Temple's bound for an excited level of H₁₀⁹⁺ as an eclipsed square dumbbell

Nucleus 1 (charge 1) is at (0,0,1.5); nucleus 2 (charge 1) is at (0,0,−1.5); nuclei 3–6 (charge 1) are at height z = 3, 2.1 from the z axis, at azimuths 0°, 90°, 180° and 270°; nuclei 7–10 (charge 1) are at height z = −3, 2.1 from the z axis, at azimuths 0°, 90°, 180° and 270°. They are held fixed. An electron in ℝ³, at distances r₁, …, r₁₀ from them, has H = −½Δ − 1/r₁ − … − 1/r₁₀ in atomic units. We enclose the lowest level E that transforms like z under D₄h, about the centroid, from a trial function's mean ⟨H⟩ and variance σ².

Bounds are rounded outwards (lower ones down, upper ones up), and gaps come from the printed numbers. Each basis's ⟨H⟩ and Eckart's numerator are rounded up, and ρ and Eckart's denominator down.

The point group D₄h makes the sites within {1,2} and {3–10} equivalent. The distances, which the sums use unrounded, are
site | to 1,2 | to 3–10 | others' charge/distance, summed
1 | 3 | 2.58 (×4), 4.97 (×4) | 2.69
3 | 2.58, 4.97 | 2.97 (×2), 4.2, 6, 6.69 (×2), 7.32 | 2.10

All trial functions below have E's symmetry. If ρ is at most the next level of that symmetry, then ⟨(H−E)(H−ρ)⟩ ≥ 0, so E ≥ ⟨H⟩ − σ²/(ρ − ⟨H⟩) once ⟨H⟩ < ρ. Birman–Schwinger with N Sturmian shells on each of the 10 sites and a bounded tail certifies these floors under the first three such levels:
N | lowest | second | third | time
2 | −8.01 | −8.00 | −6.19 | 20 ms
4 | −4.09 | −3.95 | −3.22 | 20 ms
6 | −3.36 | −2.94 | −2.36 | 30 ms
8 | −3.19 | −2.64 | −2.11 | 70 ms
12 | −3.15 | −2.54 | −2.04 | 0.4 s
18 | −3.141 | −2.517 | −2.036 | 8.7 s
So take ρ = −2.52.

As a first trial function u, add up
5e^(−0.12rᵢ²) + 10e^(−0.6rᵢ²) + 6e^(−4rᵢ²) for i = 1, and its negative for i = 2;
2e^(−0.6rᵢ²) + 2e^(−4rᵢ²) for i = 3–6, and its negative for i = 7–10.
With T = −½Δ and V = T − H, normalized u has ⟨T⟩ = 0.527, ⟨V⟩ = 3.611, ‖Tu‖² = 0.935, 2⟨Tu,Vu⟩ = 5.248 and ⟨V²⟩ = 14.125. So ⟨H⟩ is in [−3.084, −3.083] and σ² = ‖Hu‖² − ⟨H⟩² ≈ 0.935 − 5.248 + 14.125 − 9.509, from unrounded integrals, is at most 0.303, which gives E ≥ −3.084 − 0.303/0.563 ≥ −3.63.

Now give each site Gaussians with exponents 0.012×2.5ʲ, j = 0–32 for s, 0–16 for p, 0–7 for d and 2–5 for f, and keep their combinations of that symmetry; the interval integrals take 55 s. Temple uses the Ritz vector, and Lehmann's bound is Temple's maximized over the basis, which grows in j or in angular momentum, whichever gives the smaller σ². The split is the percentage of σ² within 0.1 of a site, from 0.1 to 1, and beyond 1 (uncertified).
basis | size | ⟨H⟩ | σ² ≤ | split | Temple | Lehmann | its gap/(−E)
s, j≤4 | 10 | −3.073 | 0.409 | 35/53/12 | −3.82 | −3.70 | 20%
s, j≤7 | 16 | −3.119 | 0.250 | 77/16/7 | −3.54 | −3.46 | 11%
s, j≤11 | 24 | −3.120 | 0.0717 | 61/14/25 | −3.24 | −3.24 | 3.8%
s, j≤16 | 34 | −3.1206 | 0.0325 | 14/31/55 | −3.175 | −3.166 | 1.4%
sp, j≤16 | 85 | −3.13766 | 0.00550 | 79/10/11 | −3.1466 | −3.1457 | 0.26%
sp, j≤21 | 95 | −3.13766 | 0.00175 | 33/31/36 | −3.1405 | −3.1399 | 0.071%
spd, j≤21 | 127 | −3.137808 | 0.000562 | 79/7/14 | −3.13872 | −3.13866 | 0.027%
spd, j≤26 | 137 | −3.137808 | 0.000169 | 30/24/46 | −3.13809 | −3.13804 | 0.0074%
spdf, j≤26 | 157 | −3.1378210 | 6.45×10⁻⁵ | 70/12/18 | −3.137926 | −3.137915 | 0.0030%
spdf, j≤32 | 169 | −3.1378210 | 2.33×10⁻⁵ | 17/33/50 | −3.137859 | −3.137850 | 0.00092%
In the last row Temple's bound is 2.33×10⁻⁵/0.618 ≈ 3.8×10⁻⁵ under ⟨H⟩, and beats the Sturmian floor −3.141.

Raising the top exponent from 7.3 to 286 divides σ² by 3.5 and lifts Temple's bound by 0.30, while the unrounded ⟨H⟩ moves by 0.001. A missing cusp costs variance in proportion to (charge × ψ)² at the site. The best ψ has |ψ| = 0.40 at {1,2} and |ψ| = 0.10 at {3–10}, which, counting every site, predicts shares of 80% and 20%; within 0.1 of the sites, the row spd, j≤21 has 80% and 20%.

Leaving out some of the 169 functions moves the two unrounded bounds as follows:
left out | ⟨H⟩ rises by | Lehmann falls by
j>11 | 5.4×10⁻⁶ | 0.055
exponents up to 0.03 | 3.2×10⁻⁸ | 8.6×10⁻⁸
p | 0.00087 | 0.0061
d | 0.00011 | 0.0010
f | 1.2×10⁻⁵ | 0.00012
those on {1,2} | 0.047 | 0.024
those on {3–10} | 0.016 | 0.0098

The second level's floor from N = 4, −3.95, is under E itself and can't serve as ρ. With ρ = −2.94 from N = 6, Temple's last gap would be 0.00012 in place of 3.8×10⁻⁵. Lehmann's method with two levels under ρ = −2.04 gives E ≥ −3.137837. Its floor for the second level of this symmetry, with the second Ritz value, puts that level in [−2.511173, −2.511110], which is [0.626648, 0.626727] above E. By Eckart's inequality, at most (⟨H⟩ − E)/(ρ − E) ≤ 1.6×10⁻⁵/0.617 ≤ 2.6×10⁻⁵ of the last Ritz vector's squared norm lies outside the true state. Altogether −3.137837 ≤ E ≤ −3.137821.